Torsional levels of butyronitrile

Let φ be the C–C–C–C dihedral angle of butyronitrile (SMILES CCCC#N). In cm⁻¹, on 2π-periodic functions,

H = −(d/dφ)F(d/dφ) + V, F = 1.28 + 0.3 cos φ + 0.2 cos 2φ + 0.07 cos 3φ,
V = 689 + 43 cos φ + 83 cos 2φ + 657 cos 3φ + 15 cos 4φ − 4 cos 5φ.

V was fitted to MP2/def2-TZVP energies along a relaxed scan (rms error 6 cm⁻¹), and F to the inverse reduced moment of inertia; the rounded numbers define H. Let E₀ < E₁ < … be the levels whose states are even in φ. Bound the ground level E₀ and the spacings above it, and find what they prove about the shape of butyronitrile. All claims are about this model, not about experiment.

Bounds, including derived ones, the tabulated min U and any figure marked "at least" or "at most", are rounded outwards (lower ones down, upper ones up). Percentages come from the printed numbers.

Between 0° and 180°, V peaks at 0° (1483.0) and 120° (1277.6). The well at 61° has V = 0.780 and V″ = 6216.77, so its harmonic quantum is √(2·1.24599·6216.77) = 124.467 and its harmonic ground level 63.014. The well at 180° has V = 91.000 and V″ = 5284.00, so its harmonic quantum is √(2·1.11000·5284.00) = 108.307 and its harmonic ground level 145.154.

For any S(φ), Barta's inequality with exp S gives E₀ ≥ min U, where U = V − (FS′)′ − FS′². A cosine series S makes U a polynomial in cos φ, whose minimum is checked by Sturm's theorem.

S = 16 cos φ − 8.5 cos 2φ gives U ≈ 384.3 + 355.1 cos φ + 176.5 cos 2φ + 355.0 cos 3φ + 176.9 cos 4φ − 8.0 cos 5φ + 4.9 cos 6φ + 5.1 cos 7φ, with the minima 33.1 at 61° and 34.4 at 169°.

S = 10.235 cos φ − 5.916 cos 2φ − 3.506 cos 3φ gives a U with the minima 61.738 at 56°, 61.733 at 68° and 88 at 180°.

S = 13.555 cos φ − 8.083 cos 2φ − 2.628 cos 3φ − 0.2513 cos 4φ gives a U with the minima 61.853 at 56°, 61.852 at 67° and 61.856 at 180°.

cosines in S | best min U found | distance to the upper bound 62.566932, relative to the zero-point energy 61.8 | time
1 | 0.7 | 100% | 70 ms
2 | 33.1 | 48% | 100 ms
3 | 61.73 | 1.4% | 200 ms
4 | 61.85 | 1.2% | 200 ms
6 | 62.518 | 0.079% | 300 ms
8 | 62.5624 | 0.0073% | 500 ms
12 | 62.56669 | 0.00039% | 2.2 s

Excited levels need another argument. Keep cos mφ for m ≤ M. Within the omitted waves H ≥ 1.07m², and only the first 5 of them couple back, so a finite matrix bounds every level from below. That floor passes E₁ only from m ≈ √(144.6/1.07) = 11.6. The upper ends are Ritz values, and the results after this table use M = 42. Rows that would repeat the one above are left out.

M | E₀ | E₁ | time
6 | [−124, 115] | [−107, 203] | 8 ms
12 | [−19, 67] | [16, 149] | 10 ms
18 | [62.06, 62.70] | [143.4, 144.8] | 20 ms
24 | [62.5642, 62.5685] | [144.5897, 144.5922] | 20 ms
30 | [62.566923, 62.566940] | [144.591218, 144.591223] | 30 ms
36 | [62.566931, 62.566932] | [144.591220, 144.591221] | 40 ms

In this table Barta's bound with 4 cosines is passed at M = 18. The lowest harmonic level, 63.014, is too high by at least 0.44.

With E₁ in [144.591220, 144.591221], the spacing E₁ − E₀ is 82.024 to 82.025. The same truncation works in the other sector, where the bounds are subtracted before rounding. Among sin mφ, the lowest level is at most 3×10⁻⁹ above E₀. E₀ is about 1215.0 below the lowest peak, at 120°.

Which levels belong to the well at 180°? A Ritz vector's residual, over the certified distance to the neighbouring levels, bounds the error in any probability (Davis–Kahan), here by 2×10⁻⁶. The weights from 120° to 180°, with its symmetric images, are:

level | energy | weight
E₀ | [62.566931, 62.566932] | ≤ 0.001
E₁ | [144.591220, 144.591221] | ≥ 0.999

So E₁ is the first of these levels to lie mostly in that range, and it is below the well's rim, 1277.6. That conformer of butyronitrile is 82.024 to 82.025 cm⁻¹ above the ground level. Against the well at 61°, the minima alone would say 90.22, and the harmonic levels 82.14.

Gaps and ratios use the printed bounds unless stated. Intermediate decimals and uncertified values are each rounded from full precision.